A waveguide of width 4 with three bulges

x | 0 | 4 | 6 | 9 | 12 | 14 | 15 | 16 | 20 | 26 | 30 | 32
ceiling | 4 | 2 | 4 | 3 | 2 | 4 | 4 | 6 | 4 | 7 | 6 | 4
floor | 0 | −1 | −2 | −2 | −3 | −2 | −3 | −2 | −2 | −1 | 0 | 0

Two hard walls run straight between these heights, and level beyond them. Bound the eigenvalues λₙ of −∇² below the continuum.

Bounds are rounded outwards (lower ones down, upper ones up), and all levels with the potential V are rounded down. Gaps and percentages come from the printed numbers.

The continuum's edge is π²/16 = 0.6168503. A cross-section of width w costs at least V = π²/w², so the lowest level of −f″ + Vf is a lower bound. Trial states f(x) times the local transverse ground state instead see W = V + (π²(a² + ab + b²)/3 + (a − b)²/4)/w², where a and b are the floor's and ceiling's slopes. So every level of −f″ + Wf is an upper bound (Born–Huang).

x | w | a, b | Ww²
0 to 4 | 4 to 3 | −1/4, −1/2 | 55π²/48 + 1/64 = 11.32
4 to 6 | 3 to 6 | −1/2, 1 | 5π²/4 + 9/16 = 12.90
6 to 9 | 6 to 5 | 0, −1/3 | 28π²/27 + 1/36 = 10.26
9 to 12 | 5 | −1/3, −1/3 | 10π²/9 = 10.97
12 to 14 | 5 to 6 | 1/2, 1 | 19π²/12 + 1/16 = 15.69
14 to 15 | 6 to 7 | −1, 0 | 4π²/3 + 1/4 = 13.41
15 to 16 | 7 to 8 | 1, 2 | 10π²/3 + 1/4 = 33.15
16 to 20 | 8 to 6 | 0, −1/2 | 13π²/12 + 1/16 = 10.75
20 to 26 | 6 to 8 | 1/6, 1/2 | 121π²/108 + 1/36 = 11.09
26 to 30 | 8 to 6 | 1/4, −1/4 | 49π²/48 + 1/16 = 10.14
30 to 32 | 6 to 4 | 0, −1 | 4π²/3 + 1/4 = 13.41

At the energy edge − κ², the solution that decays on the left starts with f′/f = κ. By Sturm, a level lies lower exactly if f has a node or ends with f′/f < −κ. In unit steps, integrate with each step's least V at κ = 0.64, and with its largest W at κ = 0.59. The integration carries unrounded values.

to x | w there | least V | f′/f | largest W | f′/f
1 | 15/4 | 0.617 | 0.640 | 0.805 | 0.697
2 | 7/2 | 0.702 | 0.687 | 0.924 | 0.786
3 | 13/4 | 0.806 | 0.754 | 1.072 | 0.877
4 | 3 | 0.934 | 0.834 | 1.258 | 0.978
5 | 9/2 | 0.487 | 0.618 | 1.433 | 1.067
6 | 6 | 0.274 | 0.426 | 0.637 | 0.715
7 | 17/3 | 0.274 | 0.347 | 0.320 | 0.449
8 | 16/3 | 0.307 | 0.332 | 0.361 | 0.375
9 | 5 | 0.347 | 0.354 | 0.411 | 0.376
10 | 5 | 0.395 | 0.398 | 0.439 | 0.396
11 | 5 | 0.395 | 0.418 | 0.439 | 0.405
12 | 5 | 0.395 | 0.427 | 0.439 | 0.409
13 | 11/2 | 0.326 | 0.384 | 0.628 | 0.535
14 | 6 | 0.274 | 0.327 | 0.519 | 0.512
15 | 7 | 0.201 | 0.242 | 0.372 | 0.410
16 | 8 | 0.154 | 0.151 | 0.677 | 0.565
17 | 15/2 | 0.154 | 0.084 | 0.191 | 0.307
18 | 7 | 0.175 | 0.048 | 0.219 | 0.196
19 | 13/2 | 0.201 | 0.040 | 0.255 | 0.152
20 | 6 | 0.234 | 0.063 | 0.299 | 0.158
21 | 19/3 | 0.246 | 0.096 | 0.308 | 0.170
22 | 20/3 | 0.222 | 0.101 | 0.276 | 0.152
23 | 7 | 0.201 | 0.086 | 0.249 | 0.115
24 | 22/3 | 0.184 | 0.057 | 0.226 | 0.064
25 | 23/3 | 0.168 | 0.017 | 0.206 | 0.0002
26 | 8 | 0.154 | −0.037 | 0.189 | −0.082
27 | 15/2 | 0.154 | −0.094 | 0.180 | −0.189
28 | 7 | 0.175 | −0.140 | 0.207 | −0.313
29 | 13/2 | 0.201 | −0.169 | 0.240 | −0.500
30 | 6 | 0.234 | −0.172 | 0.282 | −0.971
31 | 5 | 0.274 | −0.128 | 0.536 | −6.8
32 | 4 | 0.395 | 0.055 | 0.838 | node

The first ends above −0.64 with no node, so no level is below 0.2072. The second has a node, so λ₁ ≤ 0.2688. These and finer steps give these levels, where with V only the first is a bound:

step | levels with V | with W
1 | 0.2123, 0.2643, 0.3727, 0.4239, 0.5140, 0.615983 | 0.2647, 0.3666, 0.4892, 0.5253
1/4 | 0.2215, 0.2761, 0.3876, 0.4431, 0.5358 | 0.2535, 0.3488, 0.4669, 0.5017
1/32 | 0.2244, 0.2799, 0.3921, 0.4489, 0.5426 | 0.2505, 0.3440, 0.4607, 0.4952

Cutting off a lead 1.5 widths down with a Robin wall of coefficient κ leaves a tail that costs at least its threshold minus κ². So λₙ is at least the smaller of that and the cut region's n-th level, which finite elements bound by Lehmann–Goerisch. The same functions, with tails that decay at the rate κ, give upper bounds. Binding is the edge minus the upper bound.

n | κ | lower | upper | binding/edge | gap/binding
1 | 0.6121 | 0.242016 | 0.242018 | 60.8% | 0.00053%
2 | 0.5578 | 0.305547 | 0.305550 | 50.5% | 0.00096%
3 | 0.442 | 0.421407 | 0.421414 | 31.7% | 0.0036%
4 | 0.3794 | 0.472841 | 0.472844 | 23.3% | 0.0021%
5 | 0.2136 | 0.571202 | 0.571210 | 7.40% | 0.018%

Neumann cuts at x = 0 and 32 leave level 6 at or above 0.6647, so exactly five levels lie below the edge. Of the binding energies of the first five, in steps of 1/32, V gives 105%, 108%, 115%, 117% and 163%, and W gives 98%, 88%, 80%, 84% and nothing.